Two spin-½ fermions in a harmonic trap with a barrier, in one dimension

Two spin-½ fermions (ħ = m = 1) move in the continuum on the whole line, in the potential v(x) = 0.25x² + 3 exp(−x²). They have the Gaussian repulsion w(r) = 4 exp(−4r²). E is the lowest singlet, and E′ the lowest triplet.

Bounds, including those on orbital energies and Onsager's cost, are rounded outwards (lower ones down, upper ones up). Tabulated gaps come from the printed numbers.

Cutting the line at ±6 with Neumann conditions can only lower E, and v ≥ 9.000 outside. With one or two particles out there, their repulsion dropped and the rest bounded as below, the energy is at least 1.550 + 9.000 = 10.550 or 2 × 9.000 = 18.000. So a lower bound for |x| < 6 holds on the whole line, up to 10.550.

Inside the cuts, orbitals 1 to 4 have energies of at least 1.550, 1.611, 2.713, 2.999. Dropping w gives E ≥ 2 × 1.550 = 3.100.

Onsager: w is positive definite, so the two particles with countercharges 0.3 and 0.3 at −1.75 and 1.75 have energy ≥ 0, self-terms included. In place of their repulsion, v gains 0.3w(|x + 1.75|) + 0.3w(|x − 1.75|), at a cost of ½(2 + 0.3² + 0.3²)w(0) + 0.09w(3.5) ≤ 4.361. The new levels inside the cuts give E ≥ 2 × 2.053 − 4.361 = −0.255, worse than dropping w.

A preliminary trial state gives E ≤ 3.17. Bazley's inequality w ≥ P[P(w + c)⁻¹P]⁻¹P − c holds for any projection P and shift c > 0. If P keeps the orbital products with energy under the cutoff 3.17 + c, all others stay at or above 3.17, and a finite matrix gives the bound. For the orbitals (1,1) alone, ⟨w⟩ ≈ 0.719 would become 1/12.77 − 0.05 ≈ 0.028 at c = 0.05. The cutoff 3.22 keeps (1,1) and (1,2), where 1/(w + 0.05) ≈ [[12.773, 0], [0, 5.421]]. From unrounded entries and orbital energies, H becomes [[3.128, 0], [0, 3.296]], which gives 3.128. The best trial state's main configurations in the first eight orbitals have these uncertified weights.
orbitals | energy | in that matrix's lowest state | in the best trial state
(1,1) | 2 × 1.550 = 3.100 | 1.0000 | 0.5725
(2,2) | 2 × 1.611 = 3.222 | left out | 0.4259
(1,3) | 1.550 + 2.713 = 4.263 | left out | 0.0007
(2,4) | 1.611 + 2.999 = 4.610 | left out | 0.0003
(3,3) | 2 × 2.713 = 5.426 | left out | 0.0003
all others | – | under 0.0005 | 0.0003

Rayleigh–Ritz with walls at ±6 gives upper bounds, and gaps are relative to w's effect, 0.0603.
c | cutoff | Neumann states | lower | upper | gap | time
0.05 | 3.22 | 2 | 3.12 | 3.82 | 1161% | 20 ms
2 | 5.17 | 7 | 3.1591 | 3.1625 | 5.6% | 20 ms
5 | 8.17 | 28 | 3.16014 | 3.16066 | 0.86% | 30 ms
10 | 13.17 | 79 | 3.160290 | 3.160357 | 0.11% | 30 ms
30 | 33.17 | 323 | 3.1603063 | 3.1603085 | 0.0036% | 0.10 s
At the fixed cutoff 13.17, c = 0.5 gives 3.159568, c = 5 gives 3.160230, c = 10 gives 3.160290 and c = 11 gives only the omitted states' 13.17 − 11 = 2.17. Altogether 3.1603063 ≤ E ≤ 3.1603085. Even without w, the enclosures of the orbital energies would leave a gap of 1.2×10⁻⁶.

The same method encloses the other state.
state | bound without w (inside the cuts) | main orbitals and weight | lower | upper | minus E
lowest triplet | 3.161 | (1,2), over 99% | 3.1631958 | 3.1632009 | [0.0028873, 0.0028946]

Other repulsions give:
w | E | E′ − E
0.4 exp(−4r²) | [3.13761, 3.13762] | [0.02375, 0.02377]
exp(−4r²) | [3.15012, 3.15014] | [0.01158, 0.01161]
2 exp(−4r²) | [3.15610, 3.15611] | [0.00614, 0.00616]
6 exp(−4r²) | [3.16231, 3.16232] | [0.00167, 0.00170]